The mean radius and mean inverse radius of the relative motion of two trapped electrons, for l = 3

One particle moves in the 3D continuum with H = −½∇² + V, where V = 1/(2r) + r²/2. Its lowest state with angular momentum l = 3 is ψ, with energy E₀. Enclose the mean radius ⟨r⟩ and the mean inverse radius ⟨1/r⟩, using trial functions that are r³ exp(−κr) times a polynomial of n terms. Bounds are rounded outwards. Widths are taken from the printed bounds; other table entries, intermediate steps and diagnostics use unrounded values.

The bound τ is rounded up, except where it multiplies another number. The table's energies E are rounded up too.

Dropping the repulsion leaves an oscillator, so the second l = 3 level is at least β = 13/2.

Take the radial trial function φ = (1 − 3r)g, with g = r³ exp(−8r/3). Averages over the density g²r² are [rᵏ] = (k + 8)!/(40320×(16/3)ᵏ). Hφ = hg, with h = 139/(6r) − 811/18 + 32r/3 + r²/2 − 3r³/2. The squared norm is 1 − 81/8 + 3645/128 = 2477/128, while [(1 − 3r)h] ≈ 139/9 − 1031/9 + 7875/32 − 25515/256 − 40095/2048 + 66.07452 ≈ 93.8116 and [h²] ≈ 462.948. So E ≈ 4.8478, which before rounding leaves the variance σ² ≈ 0.42235. By Temple and Eckart, φ's angle to ψ has tan θ ≤ τ = σ/(β − E) = 0.64989/1.6522 ≈ 0.394.

A small angle alone does not bound an unbounded A. But expanding ⟨ψ|A|φ⟩ about either state shows that their means differ by at most τ(Δ + Δ_ψ), where Δ and Δ_ψ are the standard deviations of A in φ and ψ. For A = r, φ has ⟨A⟩ = 84861/39632 ≈ 2.141 and ⟨A²⟩ = 787725/158528, so Δ = 0.6198. The gap limits ψ's spread: Aψ's excited part has the energy ½⟨A′²⟩, so Δ_ψ² ≤ ⟨A′²⟩/(2(β − E)) ≤ 0.5502². So ⟨A⟩ ≤ 2.141 + 0.3933×(0.6198 + 0.5502) ≈ 2.602. From below, A ≥ 0 is enough (Weinhold): ⟨A⟩ ≥ ⟨ψ|A|φ⟩²/2.141 ≥ (2.141 − 0.3933×0.6198)²/(2.141(1 + τ²)) ≈ 1.456.

For A = 1/r, φ has ⟨A⟩ = 3784/7431 ≈ 0.5092 and ⟨A²⟩ = 44416/156051, so Δ = 0.1591. As V ≥ 0, the kinetic energy obeys T ≤ H, and Hardy's 1/r² ≤ 8T/49 gives Δ_ψ² ≤ 0.7915 − ⟨A⟩² ≤ 0.8225², with the lower bound found next. So ⟨A⟩ ≤ 0.5092 + 0.3933×(0.1591 + 0.8225) ≈ 0.8953. From below, A ≥ 0 is enough (Weinhold): ⟨A⟩ ≥ ⟨ψ|A|φ⟩²/0.5092 ≥ (0.5092 − 0.3933×0.1591)²/(0.5092(1 + τ²)) ≈ 0.3392.

Each row takes the round κ with the least τ, in a range set by a numerical estimate of ⟨r⟩, with round coefficients up to n = 2 and Ritz vectors beyond, all evaluated in exact rationals. The times leave out the search:
n | κ | ms | E | σ | τ | ⟨r⟩ in φ | in ψ | ⟨1/r⟩ in φ | in ψ
1 | 2 | 0.6 | 5.06250 | 1.22 | 0.850 | 2.250 | [0.67, 3.39] | 0.5000 | [0.13, 1.43]
2 | 8/3 | 0.8 | 4.84776 | 0.650 | 0.394 | 2.141 | [1.45, 2.61] | 0.5092 | [0.339, 0.896]
3 | 10/3 | 1 | 4.78117 | 0.424 | 0.247 | 2.110 | [1.74, 2.38] | 0.5079 | [0.414, 0.736]
4 | 8/3 | 2 | 4.77001 | 0.330 | 0.191 | 2.109 | [1.84, 2.32] | 0.5068 | [0.438, 0.680]
6 | 11/3 | 3 | 4.75670 | 0.0890 | 0.0511 | 2.095 | [2.03, 2.15] | 0.5076 | [0.492, 0.552]
8 | 11/3 | 4 | 4.75592 | 0.0304 | 0.0175 | 2.094 | [2.076, 2.112] | 0.5076 | [0.502, 0.523]
12 | 9/2 | 8 | 4.75585 | 0.00157 | 0.000903 | 2.0939 | [2.0929, 2.0948] | 0.5076 | [0.5073, 0.5084]

The last intervals are 0.091% and 0.22% of their middles wide. Finite differences (uncertified) give ⟨r⟩ = 2.094 and ⟨1/r⟩ = 0.5076, and the rest of the spectrum from 6.74, so β keeps 88% of the gap. The worked φ's true tan θ is 0.15, against 0.40. For ⟨r⟩, the true Δ_ψ is 0.495, against the last row's bound of 0.536.